At which order in the interaction does each density-matrix bound fail? Sulfine (H₂CSO), (8e, 7o)

The model geometry is planar Cs, with these bond lengths in Å: C–S 1.62; S–O 1.49; C–H1 1.09; C–H2 1.09. Angles: O–S–C 115°, H1–C–S 117°, H2–C–S 123°. Dihedral: H1–C–S–O 180°. H is the Coulomb Hamiltonian of 8 electrons in the 7 active orbitals of a ¹A′ CASSCF/cc-pVDZ solution, with 12 inner orbitals (11 a′, 1 a″) kept full. The orbitals listed are the canonical Hartree–Fock orbitals of this H. This finite model is defined by its integrals in double precision, and its lower bounds say nothing about the continuum.

Orbitals (Cs labels; main atomic weights):
1 (a′): σ(S–O); S 3p 43%, O 2p 41%
2 (a′): σ(C–S); S 3p 34%, C 2p 29%, O 2p 24%
3 (a″): π(S–O); S 3p 47%, O 2p 44%
4 (a″): mixed π; C 2p 46%, O 2p 40%
5 (a″): π*(C–S, S–O); C 2p 43%, S 3p 41%
6 (a′): σ*(C–S, S–O); S 3p 28%, S 3s 20%, C 2p 17%
7 (a′): σ*(C–S, S–O); S 3p 49%, O 2p 17%, non-valence 11%

The determinant Φ with occupations |2222000⟩ lies at −511.3295 hartree. E is H's lowest singlet eigenvalue, in millihartree (mEh) from there, and −E will be called the correlation energy. Now let F be Φ's Fock operator and H(λ) = F + λ(H − F), with integrals again in double precision. E(λ) is its lowest singlet eigenvalue minus ⟨Φ|H(λ)|Φ⟩. How do the lower bounds on E(λ)/λ² depend on λ?

Energy bounds are rounded outwards (lower ones down, upper ones up). The gaps and percentages that follow come from the printed numbers.

⟨H⟩ is linear in the one- and two-electron density matrices (the moments), so its minimum under conditions that every state obeys is a lower bound, here certified in interval arithmetic. The minimizing moments are called the optimum. With annihilators a, occupations n = a†a and their total N, ⟨B†B⟩ ≥ 0 for any linear combination B of monomials aa (D), a†a† (Q) or a†a (G). For aaa (T1) or a†aa (T2), the three-electron terms cancel in ⟨B†B + BB†⟩ ≥ 0. The moments are spin-invariant, and obey the sum rules ⟨X(N − 8)⟩ = ⟨XS_z⟩ = 0 for X = 1 or a†a.

The orbital energies are −699, −682, −561, −366, 136, 520, 674 mEh. As λ → 0, E/λ² tends to the MP2 energy. In it, moving electrons i,j → a,b gives −c(x² + y² − xy)/Δ, with the repulsion integrals x = (i,a|j,b) and y = (i,b|j,a), the rise Δ in orbital energies, and c = 1, 2 or 4 orderings of the indices. The largest terms are:
4,4 → 5,5: (4,5|4,5) = 126, so −126²/1004 = −15.8
2,4 → 5,6: (2,5|4,6) = −10 and (2,6|4,5) = −86, so −4×(10² + 86² − 10×86)/1704 = −15.6
1,4 → 5,7: (1,5|4,7) = 6 and (1,7|4,5) = 60, so −4×(6² + 60² − 6×60)/1875 = −7.0
1,3 → 5,6: (1,5|3,6) = −11 and (1,6|3,5) = −62, so −4×(11² + 62² − 11×62)/1916 = −6.9
1,2 → 6,7: (1,6|2,7) = −63 and (1,7|2,6) = −63, so −4×(63² + 63² − 63×63)/2575 = −6.2
2,3 → 5,7: (2,5|3,7) = 9 and (2,7|3,5) = 59, so −4×(9² + 59² − 9×59)/2053 = −5.9
3,3 → 5,5: (3,5|3,5) = 84, so −84²/1394 = −5.1
From unrounded integrals, all terms add up to −79.76 (uncertified).

Bounds on E/λ², from above by the numerically exact full-CI state Ψ, with each gap as a share of that correlation energy. Pauli caps each spin orbital at one electron, and – was not solved.
λ | weight of Φ | upper | D+Pauli | DQ | DG | DQG | DQG+T1 | DQG+T1+T2
1/32 | 0.99995 | −80.158 | −90216 (112448%) | −271.3 (238%) | −85.34 (6.5%) | −82.72 (3.2%) | −80.491 (0.42%) | –
1/16 | 0.99981 | −80.570 | −45673 (56587%) | −271.9 (237%) | −85.92 (6.6%) | −83.17 (3.2%) | −80.905 (0.42%) | –
1/8 | 0.9992 | −81.4294 | −23412 (28651%) | −273.4 (236%) | −87.17 (7.0%) | −84.12 (3.3%) | −81.781 (0.43%) | −81.4305 (0.0014%)
1/4 | 0.9967 | −83.2962 | −12404 (14791%) | −277.5 (233%) | −89.92 (8.0%) | −86.24 (3.5%) | −83.731 (0.52%) | −83.3030 (0.0082%)
1/2 | 0.9849 | −87.7094 | −6859 (7720%) | −294 (235%) | −96.58 (10%) | −91.48 (4.3%) | −88.533 (0.94%) | −87.7616 (0.060%)
1 | 0.911 | −100.559 | −3978 (3856%) | −372 (270%) | −116.69 (16%) | −107.97 (7.4%) | −103.39 (2.8%) | −101.071 (0.51%)
2 | 0.151 | −166.76 | −2372 (1322%) | −767 (360%) | −200.1 (20%) | −183.27 (9.9%) | −176.55 (5.9%) | −169.40 (1.6%)
−1/2 | 0.9891 | −74.7814 | −10647 (14137%) | −287 (284%) | −79.56 (6.4%) | −77.63 (3.8%) | −75.621 (1.1%) | −74.7940 (0.017%)
−1 | 0.955 | −72.4052 | −6248 (8529%) | −342 (372%) | −78.55 (8.5%) | −76.72 (6.0%) | −74.42 (2.8%) | −72.4824 (0.11%)
seconds at λ = 1 | – | – | 0.1 | 0.1 | 0.2 | 0.2 | 0.4 | 2.9

If a gap in E goes as λᵖ, then doubling λ multiplies the gap in E/λ² by 2ᵖ⁻².
conditions | λ | p
D+Pauli | 1/32 to 1/16 | 2 + log₂(45592.43/90135.842) = 1.0
DQ | 1/32 to 1/16 | 2 + log₂(191.33/191.142) = 2.0
DG | 1/32 to 1/16 | 2 + log₂(5.35/5.182) = 2.0
DQG | 1/32 to 1/16 | 2 + log₂(2.60/2.562) = 2.0
DQG+T1 | 1/32 to 1/16 | 2 + log₂(0.335/0.333) = 2.0
DQG+T1+T2 | 1/4 to 1/2 | 2 + log₂(0.0522/0.0068) = 4.9
To judge by these couplings: D+Pauli fails already at first order; DQ, DG, DQG and DQG+T1 get the second-order (MP2) term wrong; DQG+T1+T2 has an error that falls much faster than λ².

An eigenvalue is the least value of a condition's mean square over B with coefficients of norm 1. These are uncertified, like the moments below (– if above −10⁻⁵).
λ | 1/8 | 1/4 | 1/2 | 1 | 2 | −1/2 | −1
G at the DQ optimum | −0.0094 | −0.038 | −0.14 | −0.53 | −2.0 | −0.10 | −0.38
T1 at the DQG optimum | −0.00004 | −0.00016 | −0.00075 | −0.0059 | −0.051 | −0.00039 | −0.0022
T2 at the DQG optimum | −0.00004 | −0.00020 | −0.0010 | −0.0081 | −0.085 | −0.00075 | −0.0045

At λ = 1/4, the DQ optimum violates G, for example on orbitals 6, 7 [σ*(C–S, S–O)]. Take B₁ = a†₇↑a₆↓ and B₂ = a†₆↑a₇↓.
rounded mean of | Ψ | DQ
B₁†B₁ = n₆↓(1−n₇↑) = n₆↓ − n₆↓n₇↑ | 0.0006 | 0.0009
B₂†B₂ = (1−n₆↑)n₇↓ = n₇↓ − n₆↑n₇↓ | 0.0004 | −0.0001
B₁†B₂ = a†₆↓a₇↑a†₆↑a₇↓ = −a†₆↑a†₆↓a₇↓a₇↑ | −0.0002 | −0.0025
The last column's −0.0001 for B₂ is already impossible, and the cross term makes it worse. For B = B₁ + B₂, ⟨B†B⟩ = 0.0009 − 0.0001 − 2×0.0025 = −0.0042, against 0.0006 in Ψ.

At λ = 1/4, the DQG optimum violates T1, for example on orbitals 3 [π(S–O)], 4 [mixed π] and 5 [π*(C–S, S–O)]. Take B₁ = a₄↓a₄↑a₃↑ and B₂ = a₅↓a₅↑a₃↑ (braces are anticommutators).
rounded mean of | Ψ | DQG
{B₁†, B₁} = n₃↑n₄↑n₄↓ + (1−n₃↑)(1−n₄↑)(1−n₄↓) = 1 − n₃↑ − n₄↑ − n₄↓ + n₃↑n₄↑ + n₃↑n₄↓ + n₄↑n₄↓ | 0.99748 | 0.99751
{B₂†, B₂} = n₃↑n₅↑n₅↓ + (1−n₃↑)(1−n₅↑)(1−n₅↓) | 0.00115 | 0.00113
{B₁†, B₂} = [n₃↑ + (1−n₃↑)]a†₄↑a†₄↓a₅↓a₅↑ = a†₄↑a†₄↓a₅↓a₅↑ | −0.03352 | −0.03423
In the last column the cross term's size exceeds the Cauchy–Schwarz limit √(0.99751×0.00113) = 0.03357. For B = B₁ + 26B₂, ⟨B†B + BB†⟩ = 0.99751 + 676×0.00113 − 52×0.03423 = −0.01857, against 0.03184 in Ψ.

At λ = 1/4, the DQG optimum violates T2, for example on orbitals 2 [σ(C–S)], 3 [π(S–O)], 4 [mixed π], 5 [π*(C–S, S–O)] and 7 [σ*(C–S, S–O)]. Take B₁ = a†₇↓a₄↑a₃↑ and B₂ = a†₂↓a₅↑a₄↑.
rounded mean of | Ψ | DQG
{B₁†, B₁} = n₃↑n₄↑(1−n₇↓) + (1−n₃↑)(1−n₄↑)n₇↓ = n₇↓ + n₃↑n₄↑ − n₃↑n₇↓ − n₄↑n₇↓ | 0.99757 | 0.99759
{B₂†, B₂} = (1−n₂↓)n₄↑n₅↑ + n₂↓(1−n₄↑)(1−n₅↑) | 0.00008 | 0.00003
{B₁†, B₂} = −[n₄↑ + (1−n₄↑)]a†₂↓a†₃↑a₇↓a₅↑ = −a†₂↓a†₃↑a₇↓a₅↑ | −0.00751 | −0.00848
In the last column the cross term's size exceeds the Cauchy–Schwarz limit √(0.99759×0.00003) = 0.00547. For B = B₁ + 81B₂, ⟨B†B + BB†⟩ = 0.99759 + 6561×0.00003 − 162×0.00848 = −0.17934, against 0.30583 in Ψ.

At λ = 2, the DQ optimum violates G, for example on orbitals 1 [σ(S–O)], 4 [mixed π] and 6 [σ*(C–S, S–O)]. Take B₁ = a†₄↑a₆↓ and B₂ = a†₄↑a₁↓.
rounded mean of | Ψ | DQ
B₁†B₁ = (1−n₄↑)n₆↓ = n₆↓ − n₄↑n₆↓ | 0.062 | 0.029
B₂†B₂ = n₁↓(1−n₄↑) = n₁↓ − n₁↓n₄↑ | 0.462 | −0.017
B₁†B₂ = (1 − n₄↑)a†₆↓a₁↓ | 0.040 | 0.441
The last column's −0.017 for B₂ is already impossible, and the cross term makes it worse. For B = B₁ − B₂, ⟨B†B⟩ = 0.029 − 0.017 − 2×0.441 = −0.870, against 0.444 in Ψ.

At λ = −1, the DG optimum violates Q, for example on orbitals 2 [σ(C–S)] and 6, 7 [σ*(C–S, S–O)]. Take B₁ = a†₇↑a†₇↓, B₂ = a†₆↑a†₆↓ and B₃ = a†₂↑a†₂↓.
rounded mean of | Ψ | DG
B₁†B₁ = (1−n₇↑)(1−n₇↓) = 1 − n₇↑ − n₇↓ + n₇↑n₇↓ | 0.9896 | 0.9889
B₂†B₂ = (1−n₆↑)(1−n₆↓) = 1 − n₆↑ − n₆↓ + n₆↑n₆↓ | 0.9837 | 0.9834
B₃†B₃ = (1−n₂↑)(1−n₂↓) = 1 − n₂↑ − n₂↓ + n₂↑n₂↓ | 0.0020 | 0.0017
B₁†B₂ = a₇↓a₇↑a†₆↑a†₆↓ = a†₆↑a†₆↓a₇↓a₇↑ | 0.0016 | 0.0035
B₁†B₃ = a₇↓a₇↑a†₂↑a†₂↓ = a†₂↑a†₂↓a₇↓a₇↑ | 0.0242 | 0.0431
B₂†B₃ = a₆↓a₆↑a†₂↑a†₂↓ = a†₂↑a†₂↓a₆↓a₆↑ | 0.0347 | 0.0436
For B = B₁ + B₂ − 16B₃, the last column gives ⟨B†B⟩ = 0.9889 + 0.9834 + 256×0.0017 + 2×0.0035 − 32×0.0431 − 32×0.0436 = −0.3599, against 0.6037 in Ψ.

The DQ gap is 17 times the DG gap with repulsion (λ = 1), and 44 times it with attraction (λ = −1).